Spectral gap of a quantum graph with nine vertices and twelve wires

The wires are AB, AD, AH, BC, CD, DG, EF, EG, FG of length 1; BI, CE, CF of length 2. The Hamiltonian is −d²/dx², with ψ continuous and outgoing slopes that add up to zero at each vertex, so λ₁ = 0. Bound the gap λ₂. Does deleting a wire raise it or lower it?

Bounds are rounded outwards (lower ones down, upper ones up). Percentages and ratios come from the printed bounds.

Cutting AH or BI disconnects the graph, so rearrangement compares it only with an interval of the same length 15 (Nicaise): λ₂ ≥ π²/225 ≥ 0.0438.

From above, take ψ linear on each wire, with A = 3, B = 5, C = −1, D = −1, E = −5, F = −5, G = −4, H = 4, I = 11.

wire | ℓ | ∫ψ′² | ∫ψ | ∫ψ²
AB | 1 | 4 | 4 | 49/3
AD | 1 | 16 | 1 | 7/3
AH | 1 | 1 | 7/2 | 37/3
BC | 1 | 36 | 2 | 7
BI | 2 | 18 | 16 | 134
CD | 1 | 0 | −1 | 1
CE | 2 | 8 | −6 | 62/3
CF | 2 | 8 | −6 | 62/3
DG | 1 | 9 | −5/2 | 7
EF | 1 | 0 | −5 | 25
EG | 1 | 1 | −9/2 | 61/3
FG | 1 | 1 | −9/2 | 61/3
all | 15 | 102 | −3 | 287

With its mean removed, λ₂ ≤ 102/(287 − (−3)²/15) = 255/716 ≤ 0.3562.

On all such functions, ∫ψ′² − 0.33∫ψ² has the diagonal (2.67, 2.06, 2.34, 2.67, 2.06, 2.06, 2.67, 0.89, 0.28) and the off-diagonals −1.055 for ℓ = 1 and −0.61 for ℓ = 2. Of its pivots 2.67, 1.64, 1.66, 1.10, 1.62, 0.245, −34.7, 0.393, 0.047, one is negative, so these functions' gap exceeds 0.33. The rest of a general ψ vanishes at the vertices, adds its energy without a cross term, and costs at least π²/4. By Cauchy–Schwarz, 1/λ₂ ≤ 1/0.33 + 4/π², so λ₂ ≥ 0.2910. Dividing the wires into equal elements, the same two arguments give:

length | nodes | lower | upper | width/upper | time
1 | 12 | 0.323 | 0.335 | 3.6% | 2 ms
1/2 | 27 | 0.3249 | 0.3277 | 0.85% | 2 ms
1/4 | 57 | 0.32533 | 0.32601 | 0.21% | 4 ms
1/8 | 117 | 0.32542 | 0.32560 | 0.055% | 10 ms

On a wire of length ℓ, a solution of energy k² is fixed by its end values, which allows an exact count. The number of levels below k² is Σ⌊kℓ/π⌋ plus the number of negative Gaussian pivots of the vertex matrix with diagonal Σ cot kℓ and off-diagonals −1/sin kℓ.

Here every kℓ is below π, so only the pivots count.

k | pivots, A to I | count
0.57048 | 4.68, 2.84, 2.83, 1.83, 2.70, −0.057, 539, 0.662, 2.1×10⁻⁵ | 1
0.57049 | 4.68, 2.84, 2.83, 1.83, 2.70, −0.058, 536, 0.662, −2.9×10⁻⁵ | 2

The count alone gives 0.325447 ≤ λ₂ ≤ 0.325459, and its lower bound is 7.4 times the first one.

Deleting a wire removes both a connection and some length. The same count is repeated for each wire that lies on a loop.

deleted | trial ψ at its vertices | new λ₂ ≥ | new λ₂ ≤ | change of midpoint
BC | 5, −1 | 0.15861 | 0.15862 | −51%
AD | 3, −1 | 0.20505 | 0.20506 | −37%
CE | −1, −5 | 0.30680 | 0.30681 | −5.7%
CF | −1, −5 | 0.30680 | 0.30681 | −5.7%
DG | −1, −4 | 0.22869 | 0.22871 | −30%
AB | 3, 5 | 0.26099 | 0.26100 | −20%
EG | −5, −4 | 0.34197 | 0.34198 | +5.1%
FG | −5, −4 | 0.34197 | 0.34198 | +5.1%
CD | −1, −1 | 0.32585 | 0.32586 | +0.12%
EF | −5, −5 | 0.35018 | 0.35019 | +7.6%

Among these, the largest rise is 7.6%, for EF, and the largest fall is 51%, for BC.